Which solvable potential comes closest to the Hulthén potential?

In the continuum in three dimensions, H = −½∇² + V(r) in atomic units, with V(r) = −0.025/(e^(0.025r) − 1). With n radial nodes, bound the levels (n = 0, ℓ = 3), (n = 1, ℓ = 2), (n = 2, ℓ = 1) and (n = 0, ℓ = 6) by pointwise comparison with solvable potentials. Errors, in brackets, are relative to the binding energy.

Bounds are rounded outwards (lower ones down, upper ones up); bounds on U − W may have an extra margin. Errors and the gap come from the printed numbers.

Let U be V plus the centrifugal term. If U − W ≥ c everywhere, min–max puts each level above c plus W's level, and U − W ≤ c puts it below. Each c is proved in interval arithmetic, for rounded parameters. Only some of the forms tried are listed. On each side the last is the best, leaving aside any that barely improves on a simpler one. Errors are measured from the middle of the node count's interval.

For n = 0, ℓ = 3, U = −0.025/(e^(0.025r) − 1) + 6/r², and a validated node count gives −0.0196911 < E < −0.0196910.
- The Kratzer form, W = ½[s(s − 1)/r² − b/r], has the level ½[−b²/(2n + 2s)²]. With s = 3.34 and b = 1.37: W = 3.9078/r² − 0.685/r and U − W ≥ −0.00006, tightest at r ≈ 14 and ∞. Adding ½[−(1.37/6.68)²] ≈ −0.02103 gives E ≥ −0.0211 (7.2%).
- The Pöschl–Teller form, W = ½[α²s(s − 1)/sinh²(αr) − α²b(b + 1) sech²(αr)], has the level ½[−α²(b − s − 2n)²] if b > s + 2n. With α = 0.064, s = 2.7 and b = 4.51: W = 0.00940032/sinh²(0.064r) − 0.0508930048 sech²(0.064r) and U − W ≥ −0.013426, tightest at r ≈ 10 and 21. Adding ½[−(0.064·1.81)²] ≈ −0.006709 gives E ≥ −0.02014 (2.3%).
- Pöschl–Teller, with α = 0.053, s = 4 and b = 7.4: W = 0.016854/sinh²(0.053r) − 0.08730372 sech²(0.053r) and U − W ≤ 0.00008, tightest at r ≈ 17 and 280. Adding ½[−(0.053·3.4)²] ≈ −0.01624 gives E ≤ −0.0161 (18%).
- Coulomb, with s = 4 and b = 1.97: W = 6/r² − 0.985/r and U − W ≤ 0.010735, tightest at r ≈ 17. Adding ½[−(1.97/8)²] ≈ −0.030320 gives E ≤ −0.01958 (0.56%).
- The Eckart form, W = ½[s(s − 1)α²/sinh²(αr) − bα coth(αr)], has the level ½[−b²/(2n + 2s)² − α²(n + s)²] if b > 2α(n + s)². With α = 0.013, s = 4.02 and b = 2.02: W = 0.0010258638/sinh²(0.013r) − 0.01313 coth(0.013r) and U − W ≤ 0.0132665, tightest at r ≈ 16. Adding ½[−(2.02/8.04)² − 0.05226²] ≈ −0.0329273 gives E ≤ −0.019660 (0.16%).
- From above, the search found no gain from moving s away from 4 in the Coulomb form.
The gap is 2.4%. This is how far the two best curves lie from U:
r | 8 | 12 | 18 | 25 | 33
probability inside r | 2% | 14% | 53% | 86% | 98%
Pöschl–Teller, below | 0.000955 | 0.000164 | 0.000125 | 0.000227 | 0.001761
Eckart, above | 0.000234 | 0.000023 | 0.000003 | 0.000025 | 0.000043

For n = 1, ℓ = 2, U = −0.025/(e^(0.025r) − 1) + 3/r², and a validated node count gives −0.019847 < E < −0.019846.
- Kratzer, with s = 2.56 and b = 1.56: W = 1.9968/r² − 0.78/r and U − W ≥ −0.00005, tightest at r ≈ 9.3 and ∞. Adding ½[−(1.56/7.12)²] ≈ −0.02400 gives E ≥ −0.0241 (21%).
- Pöschl–Teller, with α = 0.077, s = 1.77 and b = 4.99: W = 0.00404031705/sinh²(0.077r) − 0.08860920145 sech²(0.077r) and U − W ≥ −0.01731, tightest at r ≈ 5.3 and 23. Adding ½[−(0.077·1.22)²] ≈ −0.00441 gives E ≥ −0.0218 (9.8%).
- Pöschl–Teller, with α = 0.044, s = 3 and b = 8.23: W = 0.005808/sinh²(0.044r) − 0.0735320872 sech²(0.044r) and U − W ≤ 0.00003, tightest at r ≈ 21 and ∞. Adding ½[−(0.044·3.23)²] ≈ −0.01010 gives E ≤ −0.0100 (50%).
- Coulomb, with s = 3 and b = 1.97: W = 3/r² − 0.985/r and U − W ≤ 0.010735, tightest at r ≈ 17. Adding ½[−(1.97/8)²] ≈ −0.030320 gives E ≤ −0.01958 (1.3%).

For n = 2, ℓ = 1, U = −0.025/(e^(0.025r) − 1) + 1/r², and a validated node count gives −0.019949 < E < −0.019948.
- Pöschl–Teller, with α = 0.11, s = 1 and b = 5.6: W = −0.223608 sech²(0.11r) and U − W ≥ −0.02535, tightest at r ≈ 2.1 and 20. Adding ½[−(0.11·0.6)²] ≈ −0.00218 gives E ≥ −0.0276 (38%).
- Kratzer, with s = 1.75 and b = 1.74: W = 0.65625/r² − 0.87/r and U − W ≥ −0.00007, tightest at r ≈ 5.4 and ∞. Adding ½[−(1.74/7.5)²] ≈ −0.02691 gives E ≥ −0.0270 (35%).
- Eckart, with α = 0.013, s = 2 and b = 2: W = 0.000169/sinh²(0.013r) − 0.013 coth(0.013r) and U − W ≥ 0.010605, tightest at r = 0. Adding ½[−(2/8)² − 0.052²] ≈ −0.03260 gives E ≥ −0.0220 (10%).
- Coulomb, with s = 2 and b = 1.97: W = 1/r² − 0.985/r and U − W ≤ 0.010735, tightest at r ≈ 17. Adding ½[−(1.97/8)²] ≈ −0.030320 gives E ≤ −0.01958 (1.8%).

For n = 0, ℓ = 6, U = −0.025/(e^(0.025r) − 1) + 21/r², and a validated node count gives −0.00056976 < E < −0.00056975.
- Eckart, with α = 0.017, s = 7 and b = 2.18: W = 0.006069/sinh²(0.017r) − 0.01853 coth(0.017r) and U − W ≥ 0.01853, tightest at r ≈ 53 and ∞. Adding ½[−(2.18/14)² − 0.119²] ≈ −0.0192040 gives E ≥ −0.000674 (18%).
- Pöschl–Teller, with α = 0.023, s = 4.84 and b = 6.36: W = 0.0049158912/sinh²(0.023r) − 0.0123811392 sech²(0.023r) and U − W ≥ 0, tightest at r ≈ 66 and ∞. Adding ½[−(0.023·1.52)²] ≈ −0.0006111 gives E ≥ −0.000612 (7.4%).
- Pöschl–Teller, with α = 0.024, s = 7 and b = 8.59: W = 0.012096/sinh²(0.024r) − 0.0237248928 sech²(0.024r) and U − W ≤ 0.0003864, tightest at r ≈ 57 and 170. Adding ½[−(0.024·1.59)²] ≈ −0.0007281 gives E ≤ −0.000341 (40%).
- Coulomb, with s = 7 and b = 1.68: W = 21/r² − 0.84/r and U − W ≤ 0.0068215, tightest at r ≈ 59. Adding ½[−(1.68/14)²] ≈ −0.0072000 gives E ≤ −0.000378 (34%).
- Eckart, with α = 0.014, s = 7.1 and b = 2.1: W = 0.00424438/sinh²(0.014r) − 0.0147 coth(0.014r) and U − W ≤ 0.01530986, tightest at r ≈ 41. Adding ½[−(2.1/14.2)² − 0.0994²] ≈ −0.01587551 gives E ≤ −0.0005656 (0.73%).

By these comparisons, the step from (n = 2, ℓ = 1) up to (n = 1, ℓ = 2) is between −0.0023 and 0.0025, which leaves their order open.